Temple's bound with a proved gap for an 11-site piece of the triangular lattice in the Hubbard model

The sites, with one orbital each, lie on a triangular grid:

           1   2
 3   4   5   6   7
   8   9  10      11

The 18 nearest-neighbour bonds are 1–2, 3–4–5–6–7, 8–9–10, 1–5, 1–6, 2–6, 2–7, 3–8, 4–8, 4–9, 5–9, 5–10, 6–10 and 7–11. The Hamiltonian is H = −t Σ hᵢⱼ + U Σ nᵢ↑nᵢ↓, where hᵢⱼ = Σσ (c†ᵢσ cⱼσ + h.c.) hops along a bond. Here t = 1 and U = 4, so energies are in units of t.

With five electrons and total spin 1/2, this finite lattice model has 5,445 multiplets, with energies E₀ ≤ E₁ ≤ …. We bound E₀ from both sides, using only products of the Hamiltonian with vectors.

Bounds are rounded outwards: lower ones (including Temple's ρ) down, and upper ones (the mean energies) up. Differences and percentages come from the printed numbers.

Temple's inequality says that a state with mean energy m and variance σ² gives E₀ ≥ m − σ²/(ρ − m), provided that m < ρ ≤ E₁. It follows from ⟨(H − E₀)(H − ρ)⟩ ≥ 0. A Ritz value for E₁ is an upper bound, so it can't serve as ρ. But the repulsion is positive, so no level Eⱼ falls as U grows, and at U = 0 all are known. The one-electron levels are −3.7181, −2.6019, −1.3142, −0.6548, 0.1971, 0.3713, 0.7936, 1.2102, 1.6702, 2 and 2.0468. Listing their occupations from the lowest up, the free doublets begin:

level | occupations | energy
E₀ | 221 | −13.9542
E₁ | 2201 | −13.2948
E₂ | 212 | −12.6665
E₃ | 22001 | −12.4429
E₄ | 220001 | −12.2687
E₅–E₆ | 2111 | −12.0071

The free E₁ gives ρ = −13.295, but at U = 4 the best trial state has m = −12.363092, which is above it. So start from E₅ ≥ −12.008 and raise U in steps, with the start and the steps planned from the numerical low spectrum up to the final U. Eⱼ ≥ x means that at most j levels lie below x, so finding i of them in a window under x leaves at most j − i below the window, there and at all larger U. Residuals verify each value to 10⁻⁴ (0.2 s in all, without the planning).

U | known | eigenvalues found below that | conclusion
0.4 | E₅ ≥ −12.008 | −12.0366 | E₄ ≥ −12.037
0.75 | E₄ ≥ −12.037 | −12.0445 | E₃ ≥ −12.045
1.25 | E₃ ≥ −12.045 | −12.0493 | E₂ ≥ −12.050
3 | E₂ ≥ −12.050 | −12.0764 | E₁ ≥ −12.077

So ρ = −12.077 is valid at U = 4, whereas such a chain from E₃ or E₄ is estimated to end near −12.46 or −12.33. The trial states are Lanczos vectors grown from the free ground doublet, which has Σ⟨nᵢ↑nᵢ↓⟩ = 0.0280 + 0.0555 + 0.0324 + 0.0828 + 0.0721 + 0.0937 + 0.0528 + 0.0668 + 0.0600 + 0.0293 + 0.0027 = 0.5761, and so m ≈ −13.9542 + 4×0.5761. The tridiagonal matrix begins with −11.65, −2.22, 2.54, −0.38, −1.19 on its diagonal and 2.52, 3.33, 6.74, 5.45 beside it. Lehmann's bound is Temple's for the vector of the same Krylov space that makes it highest. Widths are shares of the 0.714 that m gains in all.

Lanczos steps | m ≥ E₀ | σ² | ρ − m | Temple | width | Lehmann | width
0 | −11.649 | 6.33 | −0.428 | no bound | – | no bound | –
1 | −12.278 | 0.652 | 0.201 | −15.6 | 465% | −15.3 | 423%
2 | −12.325 | 0.153 | 0.248 | −12.95 | 88% | −12.82 | 69%
3 | −12.343 | 0.0595 | 0.266 | −12.57 | 32% | −12.50 | 22%
4 | −12.350 | 0.0384 | 0.273 | −12.50 | 21% | −12.421 | 9.9%
6 | −12.358 | 0.0142 | 0.281 | −12.409 | 7.1% | −12.377 | 2.7%
8 | −12.3608 | 0.00649 | 0.2838 | −12.384 | 3.2% | −12.3679 | 0.99%
10 | −12.3623 | 0.00296 | 0.2853 | −12.373 | 1.5% | −12.3653 | 0.42%
12 | −12.3629 | 0.000953 | 0.2859 | −12.3663 | 0.48% | −12.3640 | 0.15%
15 | −12.363077 | 0.000087 | 0.286077 | −12.36339 | 0.044% | −12.36323 | 0.021%
20 | −12.363092 | 0.0000016 | 0.286092 | −12.363098 | 0.00084% | −12.363095 | 0.00042%

Taking E₀ ≈ −12.363092, after three steps the upper bound is off by 0.020 and Temple's by 0.21. The inequality allows the admixed states to sit at ρ, 0.286 above E₀, while their typical excitation energy σ²/(m − E₀) is 0.0595/0.020 ≈ 3.0. The numerical E₁ ≈ −11.808 in place of ρ would narrow Temple's last bracket by a factor of 1.94. Temple's last bound is −12.363098, and Lehmann's best gives −12.363095 ≤ E₀ ≤ −12.363092. This doublet is nondegenerate, with the next at least 0.286092 higher.